A parabolic quantum dot with Rashba coupling in a magnetic field

An electron in the continuum plane has H = ½π² + 2r² + 0.25(σ_xπ_y − σ_yπ_x) − 0.1σ_z, with π = p + 1.5(−y, x) for a field B = 3, Pauli matrices σ and ħ = m = e = 1. Enclose E, the second level with J = L_z + σ_z/2 = −3/2.

Bounds, including intermediate ones, are rounded outwards (lower ones down, upper ones up). Relative gaps and percentages come from the printed numbers.

The Fock–Darwin frequencies are Ω = √(4 + 2.25) = 2.5 and Ω ± B/2 = 4 and 1. With n₊ and n₋ circular quanta, L_z = n₊ − n₋ and the energy is 2.5 + 4n₊ + n₋ − 0.1σ_z. The coupling raises n₊ while turning ↑ to ↓, with the squared element (0.25·4)²(n₊ + 1)/2.5 = 0.4(n₊ + 1), and raises n₋ while turning ↓ to ↑, with 0.025(n₋ + 1). The sector is a chain with energies aᵢ and bonds bᵢ from i to i + 1:
i | n₊, n₋, spin | aᵢ | bᵢ²
0 | 0, 1, ↓ | 3.6 | 0.05
1 | 0, 2, ↑ | 4.4 | 0.4
2 | 1, 2, ↓ | 8.6 | 0.075
3 | 1, 3, ↑ | 9.4 | 0.8
4 | 2, 3, ↓ | 13.6 | 0.1
5 | 2, 4, ↑ | 14.4 | 1.2
6 | 3, 4, ↓ | 18.6 | 0.125

Cutting the chain gives upper bounds. For lower bounds, Cauchy–Schwarz trades each bond b of the tail for shifts −w and −b²/w of its two sites. If the tail then stays above ε, there are at most as many levels below ε as negative pivots dᵢ = aᵢ − ε − bᵢ²/dᵢ₊₁.

Keep 3 sites, with w alternating between 0.016 and 0.087 from b₂ on. Site 3 becomes 9.4 − 0.087 − 0.075/0.016 ≥ 4.62550, and site 4 becomes 13.6 − 0.016 − 0.8/0.087 ≥ 4.38859. Every two sites these rise by 3.4 and 0.40. At ε = 4.37001:
  d₂ = 4.22999 − 0.016 ≈ 4.21399
  d₁ = 0.02999 − 0.4/4.21399 ≈ −0.06493191
  d₀ = −0.77001 + 0.05/0.06493191 ≈ 0.000027
With one negative pivot, E ≥ 4.37001. The plain cut at ε = 4.37034 has
  d₂ = 4.22966
  d₁ = 0.02966 − 0.4/4.22966 ≈ −0.06491025
  d₀ = −0.77034 + 0.05/0.06491025 ≈ −0.000046
With two negative pivots, E ≤ 4.37034.

Keep 5 sites, with w alternating between 0.011 and 0.085 from b₄ on. Site 5 becomes 14.4 − 0.085 − 0.1/0.011 ≥ 5.2240909090, and site 6 becomes 18.6 − 0.011 − 1.2/0.085 ≥ 4.4713529411. Every two sites these rise by 2.7 and 0.29. At ε = 4.3700289237:
  d₄ = 9.2299710763 − 0.011 ≈ 9.21897108
  d₃ = 5.0299710763 − 0.8/9.21897108 ≈ 4.943193496
  d₂ = 4.2299710763 − 0.075/4.943193496 ≈ 4.21479869835
  d₁ = 0.0299710763 − 0.4/4.21479869835 ≈ −0.0649326257811
  d₀ = −0.7700289237 + 0.05/0.0649326257811 ≈ 0.00000000087
With one negative pivot, E ≥ 4.3700289237. The plain cut at ε = 4.3700289303 has
  d₄ = 9.2299710697
  d₃ = 5.0299710697 − 0.8/9.2299711 ≈ 4.943296909
  d₂ = 4.2299710697 − 0.075/4.943296909 ≈ 4.21479900915
  d₁ = 0.0299710697 − 0.4/4.21479900915 ≈ −0.064932625383
  d₀ = −0.7700289303 + 0.05/0.064932625383 ≈ −0.0000000010
With two negative pivots, E ≤ 4.3700289303.

In exact arithmetic, with gaps relative to the oscillator energy 2.5:
sites | first w | lower | upper | relative gap | seconds
2 | 0.095 | 4.369 | 4.459 | 0.036 | 0.04
3 | 0.016 | 4.37001 | 4.37034 | 1.3e-4 | 0.04
4 | 0.087 | 4.3700289 | 4.3700343 | 2.2e-6 | 0.03
5 | 0.011 | 4.3700289237 | 4.3700289303 | 2.6e-9 | 0.04

The eigenstate's weights on sites 0 to 4 are about 0.0762, 0.9034, 0.0203, 6.2e-5 and 5.9e-7 (uncertified). They give ⟨σ_z⟩ ≈ 0.807. Second-order perturbation theory from site 1 gives 4.4 + 0.05/0.8 − 0.4/4.2 ≈ 4.36726, which is below the best lower bound by 0.11% of 2.5.

The lowest level at six values of J:
J | without the coupling | lower | upper
3/2 | 6.4 | 6.21725 | 6.21726
1/2 | 2.4 | 2.30672 | 2.30673
−1/2 | 2.6 | 2.56682 | 2.56683
−3/2 | 3.6 | 3.53626 | 3.53627
−5/2 | 4.6 | 4.50779 | 4.50780
−7/2 | 5.6 | 5.48102 | 5.48103
Of these, J = 1/2 is the lowest. Any other J has n₊ ≥ 2 or n₋ ≥ 4, so its quanta carry at least 4. Completing squares with a share 0.15 of that energy absorbs the coupling, and leaves at least 2.5 + 0.85·4 + min(−0.1 − 0.1/0.15, 0.1 − 0.025/0.15) ≥ 5.133, so J = 1/2 is the ground state.